Casimir inequalities for a spin-(3/2, 1, ½, 1) Heisenberg strip with four sites, three squares and one pendant spin per cell

Each cell n ∈ ℤ has spins aₙ, bₙ, cₙ and dₙ of lengths 3/2, 1, ½ and 1 (ħ = 1), and

H = Σₙ [aₙ·bₙ + aₙ·cₙ + aₙ·aₙ₊₁ + cₙ·dₙ + cₙ·cₙ₊₁ + dₙ·aₙ₊₁].

Bound the ground-state energy per cell, e, in exact rationals by adding angular momenta.

Bounds and percentage ranges are rounded outwards (lower ends down, upper ends up), but a fraction's decimal after ≈ is rounded to the nearest. The gap and percentages come from the printed bounds.

Averaged over n, let x = ⟨aₙ·bₙ⟩, y = ⟨aₙ·cₙ⟩, z = ⟨aₙ·aₙ₊₁⟩, u = ⟨cₙ·dₙ⟩, v = ⟨cₙ·cₙ₊₁⟩ and w = ⟨dₙ·aₙ₊₁⟩, so that e = x + y + z + u + v + w. A block here is two groups of spins, with one coupling inside each and one between them. The pairs in a group of total length A add up to [A(A + 1) − Σs(s + 1)]/2, and groups of lengths A ≥ B have a scalar product in [−B(A + 1), AB]. A block's lowest level is a linear inequality on the means, and a linear program combines these.

Single bonds give x ≥ −5/2, y ≥ −5/4, z ≥ −15/4, u ≥ −1, v ≥ −3/4 and w ≥ −5/2, so e ≥ −5/2 − 5/4 − 15/4 − 1 − 3/4 − 5/2 = −47/4 = −11.75.

Blocks of three spins:
- a₂·(d₁ + b₂) ≥ −3/2×(2 + 1), so x + w ≥ −9/2 (the last optimum had −5).
- c₁·(a₁ + d₁) ≥ −½×(5/2 + 1), so y + u ≥ −7/4 (was −9/4).
- a₂·(a₁ + a₃) ≥ −3/2×(3 + 1), so z ≥ −3 (was −15/4).
- c₂·(c₁ + c₃) ≥ −½×(1 + 1), so v ≥ −1/2 (was −3/4).
Then e = (x + w) + (y + u) + z + v ≥ −9/2 − 7/4 − 3 − 1/2 = −39/4 = −9.75. An optimal point is x = −9/4, y = −1, z = −3, u = −3/4, v = −1/2, w = −9/4.

Blocks of four spins:
- a₂·(a₁ + d₁ + b₂) ≥ −3/2×(7/2 + 1), so x + z + w ≥ −27/4 (was −15/2).
- c₂·(c₁ + a₂ + d₂) ≥ −½×(3 + 1), so y + u + v ≥ −2 (was −9/4).
Then e = (x + z + w) + (y + u + v) ≥ −27/4 − 2 = −35/4 = −8.75. An optimal point is x = −5/2, y = −3/4, z = −5/2, u = −1, v = −1/4, w = −7/4. Such blocks of five or six gain nothing in x, y, z, u, v and w alone.

All two-group blocks of up to six among nine consecutive spins (ordered a₁, b₁, c₁, d₁, a₂, …), with 32 unknowns, stay at −35/4.

From above, take products of blocks in which two groups at full length are coupled to their least total spin. The projection theorem gives the moments, and a bond between blocks has their product. Periods of 1 and 2 cells were searched.
- Single spins, repeated every two cells: point a₁, d₁, b₂, c₂ up and b₁, c₁, a₂, d₂ down. Then x = −3/2, y = −3/4, z = −9/4, u = −1/2, v = −1/4 and w = −3/2, so e ≤ −27/4 = −6.75.
- Pairs: nothing lower was found.
- Up to five spins, repeated every two cells: couple d₁ + b₂ + c₂ + a₃ (spin 4) with a₂ to total spin 5/2, pointing up, so that, for example, ⟨d₁·a₂⟩ = −15/8, ⟨a₂·c₂⟩ = −15/16, ⟨a₂·a₃⟩ = −45/16, ⟨dᶻ₁⟩ = 25/28, ⟨cᶻ₂⟩ = 25/56, ⟨aᶻ₃⟩ = 75/56 and ⟨aᶻ₂⟩ = −15/14; point b₁, c₁, d₂ down. Then x = (−75/56 − 15/8)/2 = −45/28, y = (−75/112 − 15/16)/2 = −45/56, z = (−1125/784 − 45/16)/2 = −1665/784, u = −25/56, v = −25/112 and w = (−15/8 − 75/56)/2 = −45/28, so e ≤ −1335/196 ≈ −6.8112.

Numerically, weighted clusters of 9 spins certify e ≥ −8.447 (0.3 s for the best cluster tried), and a matrix-product state of bond dimension 32 certifies e ≤ −7.894 (2 s). The gap between the rational bounds −35/4 and −1335/196 is 1.94, about 25% of |e| ≈ 7.894. By the numerical bounds, the rational lower bound's own error is 15 to 45% of that gap.

The matrix-product state has x = −1.914, y = −0.838, z = −2.320, u = −0.689, v = −0.284 and w = −1.850 (uncertified). Its excess over −35/4, which includes its own error, is the sum of each inequality's slack times its multiplier:

inequality | slack | multiplier | product
x + z + w ≥ −27/4 | 0.666 | 1 | 0.666
y + u + v ≥ −2 | 0.189 | 1 | 0.189

These products, from the rounded means, add up to 0.855.

With coupling J on the w bonds, e = x + y + z + u + v + Jw. Other blocks then matter too, and give x + 2z ≥ −15/2, x + 2z + w ≥ −9, u + w ≥ −3, x + y + w ≥ −21/4, u + 2v ≥ −3/2 and y + u + 2v ≥ −9/4.

J | optimal x, y, z, u, v, w | e ≥
0 to 1/2 | −5/2, −3/4, −5/2, −1, −1/4, −3/2 | −7 − (3/2)J
1/2 to 3/2 | −5/2, −3/4, −9/4, −1, −1/4, −2 | −27/4 − 2J
3/2 to 4 | −2, −3/4, −9/4, −1/2, −1/2, −5/2 | −6 − (5/2)J